Two-electron density-matrix bounds for triplet YCl, (8e, 9o)

The bond length is set to 2.42 Å. H is the Coulomb Hamiltonian of 8 electrons in the 9 natural orbitals of a ³A₁ CASSCF/def2-TZVP (core potential on Y) solution, with 10 inner orbitals (6 a₁, 2 b₁, 2 b₂) kept full. This finite model is defined by its integrals in double precision, and its lower bounds say nothing about the continuum.

Orbitals (C2v labels; outer means beyond the valence shells):
1 (b₁), 2 (b₂): Cl 3pπ
3 (a₁): Cl 3pσ
4 (a₁): Y 4dδ
5 (a₁): Y 5sσ
6 (b₁), 7 (b₂): outer Cl dπ
8 (a₁): outer Cl dσ
9 (a₂): outer Cl dδ

The determinant Φ with occupations |222110000⟩ and unpaired spins up lies at −497.4404 hartree. E is H's lowest triplet eigenvalue, in millihartree (mEh) from there, and −E will be called the correlation energy. How closely does each positivity condition bound E, and what does it forbid?

Energy bounds are rounded outwards (lower ones down, upper ones up). The gaps and percentages that follow come from the printed numbers, and are rounded down where marked ≥.

⟨H⟩ is linear in the one- and two-electron density matrices (the moments), so its minimum under conditions that every state obeys is a lower bound, here certified in interval arithmetic. The minimizing moments are called the optimum. With annihilators a, occupations n = a†a and their total N, ⟨B†B⟩ ≥ 0 for any linear combination B of monomials aa (D), a†a† (Q) or a†a (G). For aaa (T1) or a†aa (T2), the three-electron terms cancel in ⟨B†B + BB†⟩ ≥ 0. T2′ is ⟨B†B + CC†⟩ ≥ 0, where C is of type a†aa and B adds single annihilators to it. The moments are averaged over the triplet (Ψ's below, too), and obey the sum rules ⟨S²⟩ = 2 and ⟨X(N − 8)⟩ = 0 for X = 1 or a†a. So the 8 electrons form 9 singlet and 19 triplet pairs, and the 10 holes 14 and 31. The 498 distinct moments fill blocks of these sizes.
operators | A₁ | A₂ | B₁ | B₂
D, Q, spin 0 | 17 | 8 | 10 | 10
D, Q, spin 1 | 8 | 8 | 10 | 10
G, spin 0 | 25 | 16 | 20 | 20
G, spin 1 | 25 | 16 | 20 | 20
T1, spin 1/2 | 64 | 56 | 60 | 60
T1, spin 3/2 | 16 | 24 | 22 | 22
T2, spin 1/2 | 196 | 169 | 182 | 182
T2, spin 3/2 | 80 | 80 | 82 | 82

H couples Φ by V = 148 mEh to a function with occupations |121111010⟩ that lies Δ = 1588 above it, so those two alone reach about Δ/2 − √(V² + Δ²/4) = −14. Full CI (1,856 ³A₁ functions) gives a state Ψ with the leading weights |222110000⟩ 0.959, |121111010⟩ 0.0050, |211110110⟩ 0.0050, |112111100⟩ 0.0036, |220110020⟩ 0.0034, |211111001⟩ 0.0033 and occupations 1.975, 1.975, 1.966, 1.000, 1.000, 0.022, 0.022, 0.022, 0.018. Ψ proves E ≤ −76.162 and is numerically exact, so a lower bound's gap to that is its own slack. Among cheaper upper bounds, CISD (142 functions) gives −74.1, CISDT (612 functions) gives −74.19 and CISDTQ (1,308 functions) gives −76.148, with excitations counted by orbital occupations.

In the ladder, Pauli caps each spin orbital at one electron. An eigenvalue is the least value of a condition's mean square over B with coefficients of norm 1, and the last column has those below −10⁻⁵ of the next two conditions, at each optimum.
conditions | E ≥ | gap | gap over −E | seconds | eigenvalues
D | −1637 | 1560.838 | 2049% | 0.08 | Q −3.0, G −12
D+Pauli | −1506 | 1429.838 | 1877% | 0.08 | Q −1.0, G −5.4
DQ | −656 | 579.838 | 761% | 0.1 | G −1.5, T1 −0.50
DG | −94.94 | 18.778 | 25% | 0.2 | Q −0.12, T1 −0.12
DQG | −90.70 | 14.538 | 19% | 0.3 | T1 −0.0094, T2 −0.014
DQG+T1 | −82.70 | 6.538 | 8.6% | 0.6 | T2 −0.0061, T2′ −0.0076
DQG+T2 | −77.086 | 0.924 | 1.2% | 4.1 | T1 −0.00003, T2′ −0.00056
DQG+T1+T2 | −77.085 | 0.923 | 1.2% | 5.2 | T2′ −0.00057
DQG+T1+T2′ | −76.383 | 0.221 | 0.29% | 4.9 | –

D alone lets orbital 4 [Y 4dδ] hold 4.00 electrons, and Pauli closes 8.4% of the D gap.

The D+Pauli optimum violates Q, for example on orbital 4 [Y 4dδ]. For B = a†₄↑a†₄↓, B†B = (1−n₄↑)(1−n₄↓) = 1 − n₄↑ − n₄↓ + n₄↑n₄↓ has the rounded mean 0.000 in Ψ, but −1.000 in that optimum. In all, Q closes 59% of the D+Pauli gap. Imposing this inequality alone gives E ≥ −1439, or 7.9% of the gain from Q.

The DQ optimum violates G, for example on orbitals 5 [Y 5sσ] and 9 [outer Cl dδ]. For B = a†₅↑a₉↓, B†B = (1−n₅↑)n₉↓ = n₉↓ − n₅↑n₉↓ has the mean 0.004 in Ψ, but −0.104 in that optimum. In all, G closes 97% of the DQ gap. Imposing this inequality alone gains next to nothing. All of G on these 2 orbitals gains next to nothing.

The DG optimum violates Q, for example on orbitals 3 [Cl 3pσ] and 5 [Y 5sσ]. Take B₁ = a†₃↑a†₃↓ and B₂ = a†₅↑a†₅↓.
rounded mean of | Ψ | DG
B₁†B₁ = (1−n₃↑)(1−n₃↓) = 1 − n₃↑ − n₃↓ + n₃↑n₃↓ | 0.008 | 0.010
B₂†B₂ = (1−n₅↑)(1−n₅↓) = 1 − n₅↑ − n₅↓ + n₅↑n₅↓ | 0.000 | −0.001
B₁†B₂ = a₃↓a₃↑a†₅↑a†₅↓ = a†₅↑a†₅↓a₃↓a₃↑ | 0.000 | −0.085
The last column's −0.001 for B₂ is already impossible, and the cross term makes it worse. For B = B₁ + B₂, ⟨B†B⟩ = 0.010 − 0.001 − 2×0.085 = −0.161, against 0.008 in Ψ. In all, Q closes 23% of the DG gap. Imposing this 2×2 block alone gives E ≥ −94.70, or 5.7% of the gain from Q. All of Q on these 2 orbitals gives E ≥ −94.70, or 5.7% of that gain.

The DQG optimum violates T1, for example on orbitals 1, 2 [Cl 3pπ] and 9 [outer Cl dδ]. For B = a₉↑a₂↑a₁↑ (braces are anticommutators), {B†, B} = n₁↑n₂↑n₉↑ + (1−n₁↑)(1−n₂↑)(1−n₉↑) = 1 − n₁↑ − n₂↑ − n₉↑ + n₁↑n₂↑ + n₁↑n₉↑ + n₂↑n₉↑ has the mean 0.001 in Ψ, but −0.003 in that optimum. In all, T1 closes 55% of the DQG gap. Imposing this inequality alone gives E ≥ −90.40, or 3.8% of the gain from T1. All of T1 on these 3 orbitals gives E ≥ −90.39, or 3.9% of that gain.

The DQG optimum violates T2, for example on orbitals 1 [Cl 3pπ], 7 [outer Cl dπ] and 9 [outer Cl dδ]. Take B₁ = a†₇↓a₉↑a₁↓ and B₂ = a†₇↑a₉↑a₁↑.
rounded mean of | Ψ | DQG
{B₁†, B₁} = n₁↓(1−n₇↓)n₉↑ + (1−n₁↓)n₇↓(1−n₉↑) = n₇↓ − n₁↓n₇↓ + n₁↓n₉↑ − n₇↓n₉↑ | 0.0064 | 0.0005
{B₂†, B₂} = n₁↑(1−n₇↑)n₉↑ + (1−n₁↑)n₇↑(1−n₉↑) | 0.0055 | −0.0007
{B₁†, B₂} = −[n₉↑ + (1−n₉↑)]a†₁↓a†₇↑a₇↓a₁↑ = −a†₁↓a†₇↑a₇↓a₁↑ | −0.0009 | −0.0023
The last column's −0.0007 for B₂ is already impossible, and the cross term makes it worse. For B = B₁ + B₂, ⟨B†B + BB†⟩ = 0.0005 − 0.0007 − 2×0.0023 = −0.0048, against 0.0101 in Ψ. In all, T2 closes 94% of the DQG gap. Imposing this 2×2 block alone gives E ≥ −90.56, or 1.0% of the gain from T2. All of T2 on these 3 orbitals gives E ≥ −90.41, or 2.1% of that gain.

The DQG+T1 optimum violates T2, for example on orbitals 4 [Y 4dδ] and 9 [outer Cl dδ]. For B = a†₉↓a₄↓a₄↑, {B†, B} = n₄↑n₄↓(1−n₉↓) + (1−n₄↑)(1−n₄↓)n₉↓ = n₉↓ + n₄↑n₄↓ − n₄↑n₉↓ − n₄↓n₉↓ has the rounded mean 0.0000 in Ψ, but −0.0018 in that optimum. In all, T2 closes 86% of the DQG+T1 gap. Imposing this inequality alone gains next to nothing. All of T2 on these 2 orbitals gains next to nothing.

T2′ closes 76% of the DQG+T1+T2 gap. Its eigenvalue −0.00057 at that optimum belongs to B = 0.81 a₃↑ − 0.17 n₉↑a₃↑ − 0.17 n₂↑a₃↑ − 0.17 n₁↑a₃↑ − 0.14 a†₉↓a₉↑a₃↓ + …

The optima's moments, here and above, are uncertified. In this selection, n with no arrow counts both spins, and S is an orbital's spin.
rounded mean of | Ψ | DQG+T1+T2′ | DQG+T1 | DQG | DQ
n₁, n₂ | 1.975 | 1.975 | 1.968 | 1.968 | 1.740
n₃ | 1.966 | 1.966 | 1.964 | 1.963 | 1.814
n₄ | 1.000 | 1.000 | 0.999 | 0.977 | 1.000
n₅ | 1.000 | 1.000 | 1.012 | 1.018 | 1.002
n₆, n₇ | 0.022 | 0.022 | 0.024 | 0.028 | 0.184
n₈ | 0.022 | 0.022 | 0.024 | 0.027 | 0.183
n₉ | 0.018 | 0.018 | 0.017 | 0.023 | 0.153
a†₈↑a†₈↓a₃↓a₃↑ | −0.059 | −0.059 | −0.069 | −0.071 | −0.264
a†₆↑a†₆↓a₁↓a₁↑ | −0.048 | −0.049 | −0.059 | −0.058 | −0.184
a†₆↑a†₆↓a₃↓a₃↑ | −0.048 | −0.048 | −0.056 | −0.067 | −0.197
S₄·S₅ | 0.250 | 0.250 | 0.247 | 0.244 | 0.000
S₃·S₈ | −0.007 | −0.007 | −0.006 | −0.006 | 0.000

So −76.383 ≤ E ≤ −76.162. CISD provably holds at least 74.1/90.70 ≥ 81.6% of the correlation energy by DQG, and 74.1/76.383 ≥ 97.0% by DQG+T1+T2′.